An infinite triangular strip of Cl, with a cell of 4.3 bohr and model ions

The chain runs along x with period a = 4.3 bohr, and each cell holds Cl at (0, 1.85, 0), (1/2, −1.85, 0), given as (x/a, y, z) with y and z in bohr. The atoms are clamped model ions, with Z = 7, r_c = 0.74 for Cl. They repel as point charges, and attract an electron by −Z[erf(2r/r_c + 2) + erf(2r/r_c − 2)]/2r. Electrons, N = 14 per cell, move in all of three-dimensional space with kinetic energy p²/2 and repulsion 1/r (atomic units). Bound the ground-state energy per cell, e, in the limit of long periodic supercells. Then do the same for a second geometry (square tube), with N = 28. That chain runs along x with period a = 4.4 bohr, and each cell holds Cl at ±(0, 2.2, 2.2), ±(0, 2.2, −2.2), given as (x/a, y, z) with y and z in bohr.

Bounds are rounded outwards (lower ones down, upper ones up). Gaps, percentages and bounds on energy differences come from the printed numbers.

From below. Replace the repulsion by erf(r/s)/r with s = 1.3, which is smaller and has a positive Fourier transform. Its energy then lies above its tangent at any reference charge (Onsager). Neutralize each ion by Gaussian clouds ∝ exp(−r²/w²), with the charges 7 (w = 1.6). The electrons become independent, and a cloud of charge q adds q erf(r/√(w² + s²))/r to its ion's potential, which makes it short-ranged:

r | 0.4 | 0.8 | 2 | 4
Cl | 2.1 | −1.5 | −0.60 | −0.011

The constants per cell are −N/(s√π) = −6.076 for the electrons' self-energy, −21.187 for the clouds', and 0.919 from the leftover repulsions Σqq′ erfc(d/√(w² + w′² + s²))/d between sites at distance d. They come from these pairs, at unrounded d:

pair | d | number per cell | energy
Cl–Cl | 4.279 | 2 | 0.467
Cl–Cl | 4.300 | 2 | 0.451
others | – | – | 0.0008

Neumann walls can only lower the levels, so cut space at a centred tube of cross-section 13 × 9. Outside it the potential exceeds −0.0065, so nothing there lies below the Fermi level, −0.0947. Each screened ion's potential is negative from the walls on, so adding its mirror images lowers the potential inside and makes it periodic. Those bands are certified with 2509 cosine and plane waves, where a Schur complement for the others costs 0.0097, and on 22 k-points, where concavity in k costs 0.0077. With both allowances they sum to at least −6.109, and the occupied ones, with all but the farthest waves' part of that complement, are:

band | parity | near k = 0 | sampled range | electrons | energy
1 | even in z | −0.983 | −0.983 to −0.795 | 2 | −1.820
2 | even in z | −0.842 | −0.842 to −0.758 | 2 | −1.595
3 | even in z | −0.402 | −0.487 to −0.355 | 2 | −0.831
4 | even in z | −0.125 | −0.464 to −0.125 | 2 | −0.589
5 | odd in z | −0.338 | −0.338 to −0.172 | 2 | −0.544
6 | even in z | −0.028 | −0.252 to −0.028 | 1.45 | −0.281
7 | odd in z | −0.226 | −0.226 to −0.149 | 2 | −0.371
8 | even in z | 0.033 | −0.155 to 0.037 | 0.55 | −0.069
The energies total −6.100. Concavity, the farthest waves and rounding take off another 0.009.

From above. Take Bloch orbitals that vanish on the walls (2186 waves, periodic parts frozen around each of 8 k-points). Confining the electric field to the tube can only raise its energy (Thomson), which bounds the electrostatics by an Ewald sum over mirror images, whose cores only repel. The freezing damps exchange at separation r by no more than a factor 1 − (r/18)², and what lies beyond is negative and dropped.

trial state | kinetic | ions and Hartree ≤ | exchange ≤ | e ≤ | time
unpolarized | 9.977 | −32.507 | −4.978 | −27.50 | 9 s

The lower bound depends on the clouds as follows, each with its own s. The sums list the three constants in the order above, and gaps are relative to the trial state's exchange energy.

clouds | s | constants + bands | e ≥ | gap to −27.50, over 4.978 | time
points (w = 0) | 2 | −3.949 − 27.645 + 0.111 − 5.108 | −36.60 | 183% | 8 s
7 (w = 1.6) | 1.3 | −6.076 − 21.187 + 0.919 − 6.109 | −32.46 | 100% | 5 s

At fixed clouds, s trades two losses, measured here in the best trial state: the dropped repulsion erfc(r/s)/r, mirror images included, and the energy of the density's fluctuations about its mean.

s | dropped repulsion | fluctuations | constants + bands | e ≥
0.59 | 0.463 | 8.81 | −13.388 − 23.645 + 0.433 − 1.649 | −38.25
0.91 | 1.13 | 4.51 | −8.680 − 22.671 + 0.588 − 2.889 | −33.66
1.3 | 2.34 | 2.42 | −6.076 − 21.187 + 0.919 − 6.109 | −32.46
1.6 | 3.54 | 1.64 | −4.937 − 19.951 + 1.309 − 9.476 | −33.06
2 | 5.42 | 1.06 | −3.949 − 18.309 + 2.043 − 14.559 | −34.78

The walls can also be moved in. The spreads are the electrons' uncertified rms y and z.

tube | potential outside ≥ | e ≥ (Neumann) | spread | e ≤ (Dirichlet) | spread
9 × 5 | −0.50 | −34.91 | some at the floor | −26.08 | 2.08, 0.954
11 × 7 | −0.068 | −32.57 | 2.18, 1.16 | −27.33 | 2.15, 1.10
13 × 9 | −0.0065 | −32.46 | 2.15, 1.14 | −27.50 | 2.21, 1.16

So −32.46 ≤ e ≤ −27.50, a gap of 0.354 per electron. Per cell it is 100% of the trial exchange energy and 18% of the upper bound's size. Narrowing the tube to 9 × 5 costs 2.45 below and 1.42 above, and there the proved floor outside, which is not sharp, limits the Fermi level. At s = 1.3 the two losses make up 47.2% and 48.8% of the gap, and the band sum's allowances 0.4%, which leaves 3.6% for the rest.

The second chain. With s = 1.3 and the clouds 7 (w = 1.6), the pair terms include 1.524 from 8 Cl–Cl at 4.400 and 0.059 from 10 Cl–Cl at 6.223. In a tube of 14 × 14, the floor outside is −0.0030 and the bands fill to −0.0878:

band | parity | near k = 0 | sampled range | electrons | energy
1 | even in y, even in z | −0.949 | −0.949 to −0.836 | 2 | −1.796
2 | odd in y, even in z | −0.888 | −0.888 to −0.773 | 2 | −1.673
3 | even in y, odd in z | −0.888 | −0.888 to −0.773 | 2 | −1.673
4 | odd in y, odd in z | −0.826 | −0.826 to −0.708 | 2 | −1.546
5 | even in y, even in z | −0.404 | −0.474 to −0.351 | 2 | −0.805
6 | odd in y, even in z | −0.343 | −0.421 to −0.299 | 2 | −0.692
7 | even in y, odd in z | −0.343 | −0.421 to −0.299 | 2 | −0.692
8 | even in y, even in z | −0.395 | −0.395 to −0.301 | 2 | −0.704
9 | odd in y, odd in z | −0.148 | −0.370 to −0.130 | 2 | −0.448
10 | even in y, even in z | −0.017 | −0.330 to −0.017 | 1.64 | −0.426
11 | even in y, odd in z | −0.196 | −0.281 to −0.178 | 2 | −0.450
12 | odd in y, even in z | −0.196 | −0.281 to −0.178 | 2 | −0.450
13 | even in y, odd in z | 0.026 | −0.166 to 0.026 | 1.36 | −0.171
14 | odd in y, even in z | 0.026 | −0.166 to 0.026 | 1.36 | −0.171
15 | odd in y, odd in z | −0.130 | −0.130 to −0.042 | 1.27 | −0.146
16 | odd in y, odd in z | 0.067 | −0.103 to 0.067 | 0.37 | −0.035
The energies total −11.878. Concavity, the farthest waves and rounding take off another 0.020.

trial state | kinetic | ions and Hartree ≤ | exchange ≤ | e ≤ | time
unpolarized | 19.887 | −65.043 | −9.903 | −55.05 | 31 s

clouds | s | constants + bands | e ≥ | gap to −55.05, over 9.903 | time
points (w = 0) | 2 | −7.899 − 55.291 + 0.167 − 9.925 | −72.95 | 181% | 7 s
7 (w = 1.6) | 1.3 | −12.152 − 42.375 + 1.584 − 11.898 | −64.85 | 99% | 8 s
3.8 (w = 1.6) + 3.2 (w = 1.7) | 1.3 | −12.152 − 41.483 + 1.831 − 13.061 | −64.87 | 99% | 8 s

s | dropped repulsion | fluctuations | constants + bands | e ≥
0.59 | 0.920 | 17.7 | −26.775 − 47.289 + 0.707 − 3.178 | −76.54
0.91 | 2.24 | 9.06 | −17.360 − 45.341 + 0.980 − 5.610 | −67.34
1.3 | 4.64 | 4.88 | −12.152 − 42.375 + 1.584 − 11.898 | −64.85
1.6 | 7.05 | 3.31 | −9.873 − 39.903 + 2.325 − 18.503 | −65.96
2 | 10.9 | 2.15 | −7.899 − 36.617 + 3.797 − 28.513 | −69.24

tube | potential outside ≥ | e ≥ (Neumann) | spread | e ≤ (Dirichlet) | spread
10 × 10 | −0.28 | −66.38 | some at the floor | −53.88 | 2.41, 2.41
12 × 12 | −0.035 | −64.94 | 2.50, 2.50 | −54.90 | 2.47, 2.47
14 × 14 | −0.0030 | −64.85 | 2.48, 2.48 | −55.05 | 2.50, 2.50

So −64.85 ≤ e ≤ −55.05, a gap of 0.350 per electron. Per atom (2 in the first cell and 4 in the second), the second energy minus the first lies between −2.47 and 2.47, though the upper bounds alone differ by −0.01.